Contact forces on a line: energy bounds for AAB, AAC and AABC with masses 1 : 1 : 1

Particles on a continuous line, at zero total momentum, have H = Σpᵢ²/2mᵢ − Σgᵢⱼ δ(xᵢ − xⱼ), with ħ = 1, masses m_A = 1, m_B = 1 and m_C = 1, and couplings g_AA = 2, g_AB = 3, g_AC = 2 and g_BC = 3. Like particles are bosons. Bound the bottom E of the spectrum of AAB, AAC and AABC, and test its stability.

Bounds given as decimals are rounded outwards (lower ones down, upper ones up), and decimal values of ε down. Percentages come from the printed numbers.

Pairs. If the kinetic energy is shared out as Σaᵢⱼpᵢⱼ², with pᵢⱼ conjugate to xᵢ − xⱼ, each attractive pair contributes at least −g²/4a. With μ the reduced mass, the naive a = 1/[2μ(N − 1)], for N particles, drops the pairs' overall motion, and Hall and Post's a = (mᵢ + mⱼ)/(2μΣm) does not. Their optimized version also mixes spectators' momenta into each pᵢⱼ (particles are numbered alphabetically). Percentages are gaps to the best upper bound, relative to its size.
For AAB, the attractive pairs AA and AB get a = (1/2, 1/2) and E ≥ −2 + 2 × (−9/2) = −11 (53%), or a = (2/3, 2/3) and E ≥ −3/2 + 2 × (−27/8) = −33/4 (15%). With p₁₂ = (p₁ − p₂)/2 and p₁₃ = (p₁ − p₃)/2 − (1/14)p₂, the shares can be a = (0.5200, 0.7350), rounded down, and E ≥ −8.046 (12%).
For AAC, the attractive pairs AA and AC get a = (1/2, 1/2) and E ≥ −2 + 2 × (−2) = −6 (50%), or a = (2/3, 2/3) and E ≥ −3/2 + 2 × (−3/2) = −9/2 (13%). Optimizing gained nothing.
For AABC, the attractive pairs AA, AB, AC and BC get a = (1/3, 1/3, 1/3, 1/3) and E ≥ −3 + 2 × (−27/4) + 2 × (−3) − 27/4 = −117/4 (85%), or a = (1/2, 1/2, 1/2, 1/2) and E ≥ −2 + 2 × (−9/2) + 2 × (−2) − 9/2 = −39/2 (23%). With p₁₂ = (p₁ − p₂)/2, p₁₃ = (p₁ − p₃)/2 − (1/14)(p₂ + p₄), p₁₄ = (p₁ − p₄)/2 and p₃₄ = (p₃ − p₄)/2 + (1/14)(p₁ + p₂), the shares can be a = (0.4142, 0.5798, 0.4142, 0.5798), rounded down, and E ≥ −18.89 (19%).

Orderings. Cut space into the orderings of the particles, and split each contact's g into shares y and y′ for the two orderings that meet there. In one ordering, give the particles numbers u that step up by y from left to right. Completing the squares |∂ᵢΨ + 2mᵢuᵢΨ|², with Σmu shifted to 0, absorbs those shares and leaves the energy ε = −2[Σmu² − (Σmu)²/Σm], so E ≥ min ε. One choice is y = g/2. Another is Barta's, 2mᵢuᵢ = −∂ᵢ ln ψ for ψ = exp(−Σκᵢⱼ|xᵢ − xⱼ|) with κ = μg, and then ε is ψ's local energy. Mirror images are counted together.
For AAB, κ = 1 (AA) and 3/2 (AB).
ordering | ε for y = g/2 | 2mu from ψ | its ε
AAB | −19/3 | −5/2, −1/2, 3 | −31/4
ABA | −9 | −5/2, 0, 5/2 | −25/4
Halving is limited by ABA, where u = (0, 3/2, 3) and E ≥ −2[45/4 − (9/2)²/3] = −9 (25%). Barta's choice is limited by AAB, and gives E ≥ −31/4 (7.7%).
For AAC, κ = 1 (AA) and 1 (AC).
ordering | ε for y = g/2 | 2mu from ψ | its ε
AAC | −4 | −2, 0, 2 | −4
ACA | −4 | −2, 0, 2 | −4
The local energy is the same in every ordering, so ψ is the exact ground state.
For AABC, κ = 1 (AA), 3/2 (AB), 1 (AC) and 3/2 (BC).
ordering | ε for y = g/2 | 2mu from ψ | its ε
AABC | −147/8 | −7/2, −3/2, 3/2, 7/2 | −29/2
AACB | −107/8 | −7/2, −3/2, 1/2, 9/2 | −35/2
ABAC | −147/8 | −7/2, −3/2, 3/2, 7/2 | −29/2
ABCA | −147/8 | −7/2, −3/2, 3/2, 7/2 | −29/2
ACAB | −107/8 | −7/2, −3/2, 1/2, 9/2 | −35/2
BAAC | −107/8 | −9/2, −1/2, 3/2, 7/2 | −35/2
Halving is limited by AABC, where u = (0, 1, 5/2, 4) and E ≥ −2[93/4 − (15/2)²/4] = −147/8 (16%). Barta's choice is limited by AACB, and gives E ≥ −35/2 (10%).

Best shares. Maximizing min ε, with y + y′ ≥ g at each contact, is a convex problem, whose solution is rounded here. The last column compares its multipliers with the orderings' probabilities in the best one-term trial state, each rounded so that they add up to 1. For AAB:
ordering | y | ε | probability
AAB | 1, 1.658 | −7.210 | 0.651 / 0.633
ABA | 1.342, 1.342 | −7.204 | 0.349 / 0.367
So E ≥ −7.210, and with six decimals in y, E ≥ −7.2074 (0.14%, 0.05 s).
For AABC:
ordering | y | ε | probability
AABC | 1, 1.5, 1.187 | −15.87 | 0.176 / 0.182
AACB | 1, 1, 1.813 | −15.87 | 0.157 / 0.152
ABAC | 1.188, 1.5, 1 | −15.87 | 0.176 / 0.181
ABCA | 1.187, 1.5, 1 | −15.87 | 0.176 / 0.181
ACAB | 1, 1, 1.813 | −15.87 | 0.158 / 0.152
BAAC | 1.812, 1, 1 | −15.87 | 0.157 / 0.152
So E ≥ −15.87, and with six decimals in y, E ≥ −15.866 (0.15%, 0.03 s).

Upper bounds. The state exp(−Σ c × gap between neighbours) is continuous if each rate c depends only on the two groups that the gap separates, and an ordering then has weight Π1/c, as does its mirror image.
For AAB, ψ has c = 5/2 (A|AB) and 3 (B|AA), and the weighted mean of its ε gives E ≤ −115/16. Rates (2.5, 2.9) give −7.1930, and a sum of six such terms gives −7.1975 (0.1 s).
For AABC, ψ has c = 7/2 (A|ABC), 9/2 (B|AAC), 7/2 (C|AAB), 5 (AA|BC) and 5 (AB|AC), and the weighted mean of its ε gives E ≤ −253/16. Rates (3.6, 4.3, 3.6, 5, 5) give −15.833, and a sum of six such terms gives −15.842 (2.1 s).

Result. The same method bounds the fragments, whose energies are the break-up thresholds. For AAB, −7.2074 ≤ E ≤ −7.1975. The thresholds obey E(AB) ≥ −9/4 and E(AA) ≥ −1, so AAB is stable by at least 4.9. For AAC, E = −4. The thresholds obey E(AA) ≥ −1 and E(AC) ≥ −1, so AAC is stable by at least 3.0. For AABC, −15.866 ≤ E ≤ −15.842. The thresholds obey E(AAB) ≥ −7.208, E(ABC) ≥ −7.208, E(AAC) ≥ −4.000 and E(AC) + E(AB) ≥ −3.250, and the rest are no lower than the last, so AABC is stable by at least 8.6.